The Hartree–Fock weight in CH₂CHCHCHO, from energy moments

C₄H₅O is the planar all-trans zigzag CH₂–CH–CH–CH–O, numbered 1 to 5 in that order. Its chain bonds lie in the yz plane at ±30° to +y, with the even atoms towards +z, and all its angles are 120°. It has C1–C2 = 1.38, C2–C3 = 1.41, C3–C4 = 1.45, C4–O5 = 1.23 and C–H = 1.09 Å. Ĥ is the Coulomb Hamiltonian of 5 π electrons (32 more are frozen) in 5 orbitals: π₁² π₂² π₃¹ of Hartree–Fock (ROHF) in cc-pVDZ, and the 2 virtual π combinations closest to the STO-3G space. Its rounded integrals define a finite-basis problem, not the continuum one. Energies are in mEh, with totals counted from E(ROHF) = −229.194 Eh. The spin-averaged Fock levels are π₁ −525 (52% on O5), π₂ −424 (45% on C2), π₃ −142 (59% on C3), π₄ 237 (34% on C4) and π₅ 361. Percentages are uncertified weights of orbitals on atoms and, below, of vectors in excitations i → a of the ROHF determinant (only the largest are listed).

ψ is the lowest of 75 ²A″ states (in Cs), with energy E₀. Bound w = |⟨Φ|ψ⟩|², for the ROHF determinant Φ, from its Lanczos coefficients a_k (diagonal) and b_k, which encode its energy moments, and a sharp floor under the second level. Bounds are rounded outwards. Widths are taken from the printed bounds; other table entries, intermediate steps and diagnostics use unrounded values.

As exceptions, (V/D)², the share of the variance and the share of the slack come from the printed numbers.

The second ²A″ level (55% π₂ → π₃), rounded down, is β = 73. A verified Cholesky factorization of Ĥ − β plus a rank-one term proves that only ψ lies below it (this step needs the whole matrix, and is not timed below). So w is Φ's whole weight below 73. These are the heaviest excitations in ψ, each with the norm V and mean energy D of its part of ĤΦ, and the first-order weight (V/D)² (all uncertified):
excitation | coupling V | energy D | (V/D)² | weight in ψ
π₂ → π₄ | 54 | 476 | 0.013 | 0.024
π₂ → π₅ | 53 | 600 | 0.0078 | 0.012
π₁ → π₅ | 51 | 690 | 0.0055 | 0.0095
π₂² → π₄² | 64 | 947 | 0.0046 | 0.0074
π₁² → π₄² | 78 | 1144 | 0.0046 | 0.0074

Their V² make up 42% of the variance, b₁² = 209.32². With a₁ = 0, Cantelli's inequality gives w ≥ 73²/(73² + 209.32²) ≈ 0.108. Next, a₂ = 755.53, so the Ritz values are 377.765 ∓ √(377.765² + 209.32²) = −54.12 and 809.65. As E₀ is below the first, averaging (Ĥ − 809.65)² in Φ gives w ≤ (209.32² + 809.65²)/863.77² ≈ 0.938 (Gauss). For the other side, the pivots of the Lanczos matrix minus β start from d₁ = −73, with d₂ = 755.53 − 73 + 209.32²/73 = 1282.7. Closing the chain with a* = β + b₂²/d₂ = 73 + 322.89²/1282.7 = 154.3 makes β an eigenvalue, with the levels −99, 73 and 935.8 (Gauss–Radau) and the lowest eigenvector (1, −0.4727, 0.6028). No spectrum with these moments has less weight below β (Chebyshev–Markov–Stieltjes), so w ≥ 1/(1 + 0.4727² + 0.6028²) ≈ 0.630.

Repeating this for 10 steps (0.7 ms to find a_k and b_k), the lowest levels also enclose E₀ (Lehmann, Ritz). The last column uses the uncertified w = 0.8946:
k | a_k | b_k | d_k | a* | E₀ ≥ | E₀ ≤ | w ≥ | w ≤ | width/(1 − w)
1 | 0 | 209 | −73 | −527 | −600.2 | 0 | 0.108 | 1 | 8.5
2 | 756 | 323 | 1283 | 154 | −99.0 | −54.1 | 0.630 | 0.938 | 2.9
3 | 1034 | 499 | 880 | 356 | −70.2 | −60.7 | 0.823 | 0.917 | 0.89
4 | 1056 | 493 | 700 | 420 | −65.3 | −62.6 | 0.873 | 0.906 | 0.31
5 | 1144 | 609 | 724 | 585 | −64.18 | −63.26 | 0.887 | 0.901 | 0.13
6 | 1057 | 451 | 472 | 503 | −63.90 | −63.58 | 0.8914 | 0.8972 | 0.055
7 | 1050 | 468 | 547 | 474 | −63.80 | −63.68 | 0.8933 | 0.8956 | 0.022
8 | 1267 | 650 | 794 | 605 | −63.753 | −63.714 | 0.89414 | 0.89508 | 0.0089
9 | 1185 | 580 | 580 | 654 | −63.742 | −63.726 | 0.89440 | 0.89482 | 0.0040
10 | 1271 | 543 | 618 | 551 | −63.7372 | −63.7318 | 0.89452 | 0.89470 | 0.0017

At k = 3, 76% of the slack is in the lower bound, whose spectrum puts 0.11 at 73. The true second level has 0.0027, and the heaviest excited levels have 0.015 at 442 (47% π₂ → π₄), 0.014 at 486 (32% π₁ → π₄) and 0.015 at 825 (31% π₁² → π₃ π₄), uncertified. Lowering β to 5 or −36 would leave w ≥ 0.650 or 0.233. Knowing E₀ = −63.73 would give Eckart's w ≥ 73/136.73 ≈ 0.533, and Gordon's w ≤ 1/(1 + (63.73/209.32)²) ≈ 0.916, and then [0.852, 0.903] at k = 2, [0.884, 0.898] at k = 3 and [0.8917, 0.8959] at k = 4.

Varying C1–C2, with new orbitals each time:
C1–C2 | b₁ | a₂ | b₂ | β | w ≥ (Cantelli) | w at k = 2 | w later | heaviest excitation
1.20 Å | 206 | 843 | 298 | 117 | 0.244 | [0.786, 0.950] | [0.9178, 0.9212] at k = 6 | 1.1% π₁² → π₄²
1.38 Å | 209 | 756 | 323 | 73 | 0.108 | [0.630, 0.938] | [0.8933, 0.8956] at k = 7 | 2.4% π₂ → π₄
1.70 Å | 205 | 790 | 315 | 71 | 0.106 | [0.648, 0.944] | [0.9061, 0.9088] at k = 7 | 1.9% π₂² → π₄²

So w is lower at 1.38 Å than at any other value shown.